Contact forces on a line: energy bounds for ABCD with masses 1 : 2 : 1 : 1

Particles on a continuous line, at zero total momentum, have H = Σpᵢ²/2mᵢ − Σgᵢⱼ δ(xᵢ − xⱼ), with ħ = 1, masses m_A = 1, m_B = 2, m_C = 1 and m_D = 1, and couplings g_AB = 2, g_AC = 2, g_AD = 2, g_BC = 1, g_BD = 4 and g_CD = 2. Bound the bottom E of the spectrum of ABCD, and test its stability.

Bounds given as decimals are rounded outwards (lower ones down, upper ones up), and decimal values of ε down. Percentages come from the printed numbers.

Pairs. If the kinetic energy is shared out as Σaᵢⱼpᵢⱼ², with pᵢⱼ conjugate to xᵢ − xⱼ, each attractive pair contributes at least −g²/4a. With μ the reduced mass, the naive a = 1/(6μ) drops the pairs' overall motion, and Hall and Post's a = (mᵢ + mⱼ)/(2μΣm) does not. Their optimized version also mixes spectators' momenta into each pᵢⱼ (particles are numbered alphabetically). Percentages are gaps to the best upper bound, relative to its size.
The attractive pairs AB, AC, AD, BC, BD and CD get a = (1/4, 1/3, 1/3, 1/4, 1/4, 1/3) and E ≥ −4 − 3 − 3 − 1 − 16 − 3 = −30 (103%), or a = (9/20, 2/5, 2/5, 9/20, 9/20, 2/5) and E ≥ −20/9 − 5/2 − 5/2 − 5/9 − 80/9 − 5/2 = −115/6 (29%). With p₁₂ = (p₁ − p₂)/2 − (11/92)p₃ − (11/46)p₄, p₁₃ = (p₁ − p₃)/2 + (5/67)p₂ + (4/67)p₄, p₁₄ = (p₁ − p₄)/2 − (15/106)p₂ − (3/53)p₃, p₂₃ = (p₂ − p₃)/2 + (3/16)p₁ + (15/56)p₄, p₂₄ = (p₂ − p₄)/2 + (7/62)p₁ + (5/62)p₃ and p₃₄ = (p₃ − p₄)/2 − (7/61)p₁ − (25/122)p₂, the shares can be a = (0.3836, 0.4628, 0.4007, 0.2129, 0.6229, 0.4351), rounded down, and E ≥ −17.16 (16%).

Orderings. Cut space into the orderings of the particles, and split each contact's g into shares y and y′ for the two orderings that meet there. In one ordering, give the particles numbers u that step up by y from left to right. Completing the squares |∂ᵢΨ + 2mᵢuᵢΨ|², with Σmu shifted to 0, absorbs those shares and leaves the energy ε = −2[Σmu² − (Σmu)²/Σm], so E ≥ min ε. One choice is y = g/2. Another is Barta's, 2mᵢuᵢ = −∂ᵢ ln ψ for ψ = exp(−Σκᵢⱼ|xᵢ − xⱼ|) with κ = μg, and then ε is ψ's local energy. Mirror images are counted together.
Here κ = 4/3 (AB), 1 (AC), 1 (AD), 2/3 (BC), 8/3 (BD) and 1 (CD).
ordering | ε for y = g/2 | 2mu from ψ | its ε
ABCD | −33/5 | −10/3, −2, 2/3, 14/3 | −53/3
ABDC | −108/5 | −10/3, −2, 8/3, 8/3 | −41/3
ACBD | −13 | −10/3, −2/3, −2/3, 14/3 | −151/9
ACDB | −128/5 | −10/3, −2/3, −2/3, 14/3 | −103/9
ADBC | −92/5 | −10/3, −8/3, 10/3, 8/3 | −139/9
ADCB | −47/5 | −10/3, −8/3, 4/3, 14/3 | −139/9
BACD | −68/5 | −14/3, −2/3, 2/3, 14/3 | −151/9
BADC | −68/5 | −14/3, −2/3, 8/3, 8/3 | −115/9
BCAD | −47/5 | −14/3, −4/3, 4/3, 14/3 | −163/9
BDAC | −128/5 | −14/3, 2/3, 4/3, 8/3 | −91/9
CABD | −88/5 | −8/3, −4/3, −2/3, 14/3 | −139/9
CBAD | −8 | −8/3, −10/3, 4/3, 14/3 | −163/9
Halving is limited by ACDB, where u = (0, 1, 2, 4) and E ≥ −2[37 − 11²/5] = −128/5 (73%). Barta's choice is limited by BCAD, and gives E ≥ −163/9 (22%).

Best shares. Maximizing min ε, with y + y′ ≥ g at each contact, is a convex problem, whose solution is rounded here. The last column compares its multipliers with the orderings' probabilities in the best one-term trial state, each rounded so that they add up to 1.
ordering | y | ε | probability
ABCD | 1.139, 0.722, 1.834 | −14.88 | 0.080 / 0.074
ABDC | 1.028, 1.941, 0.166 | −14.88 | 0.113 / 0.117
ACBD | 1.261, 0.278, 2.243 | −14.89 | 0.098 / 0.093
ACDB | 1.209, 0.192, 1.757 | −14.88 | 0.077 / 0.084
ADBC | 0.456, 2.059, 0.479 | −14.89 | 0.110 / 0.107
ADCB | 0.555, 1.808, 0.521 | −14.88 | 0.062 / 0.061
BACD | 0.861, 0.751, 1.659 | −14.89 | 0.054 / 0.050
BADC | 0.972, 1.554, 0.341 | −14.89 | 0.073 / 0.079
BCAD | 0.466, 1.249, 1.445 | −14.88 | 0.051 / 0.046
BDAC | 1.794, 0.446, 0.791 | −14.89 | 0.085 / 0.099
CABD | 0.739, 0.703, 2.206 | −14.88 | 0.109 / 0.110
CBAD | 0.534, 1.297, 1.544 | −14.89 | 0.088 / 0.080
So E ≥ −14.89, and with six decimals in y, E ≥ −14.879 (0.48%, 0.09 s).

Upper bounds. The state exp(−Σ c × gap between neighbours) is continuous if each rate c depends only on the two groups that the gap separates, and an ordering then has weight Π1/c, as does its mirror image.
Barta's ψ has c = 10/3 (A|BCD), 14/3 (B|ACD), 8/3 (C|ABD), 14/3 (D|ABC), 16/3 (AB|CD), 4 (AC|BD) and 6 (AD|BC), and the weighted mean of its ε gives E ≤ −14.70. Rates (3.3, 4.9, 2.8, 4.4, 5.4, 4.3, 5.9) give −14.780, and a sum of six such terms gives −14.808 (1.6 s).

Result. The same method bounds the fragments, whose energies are the break-up thresholds. For the whole cluster, −14.879 ≤ E ≤ −14.808. The thresholds obey E(ABD) ≥ −9.482, E(BCD) ≥ −7.827, E(BD) + E(AC) ≥ −6.334 and E(ACD) ≥ −4.000, and the rest are no lower than the last, so ABCD is stable by at least 5.3.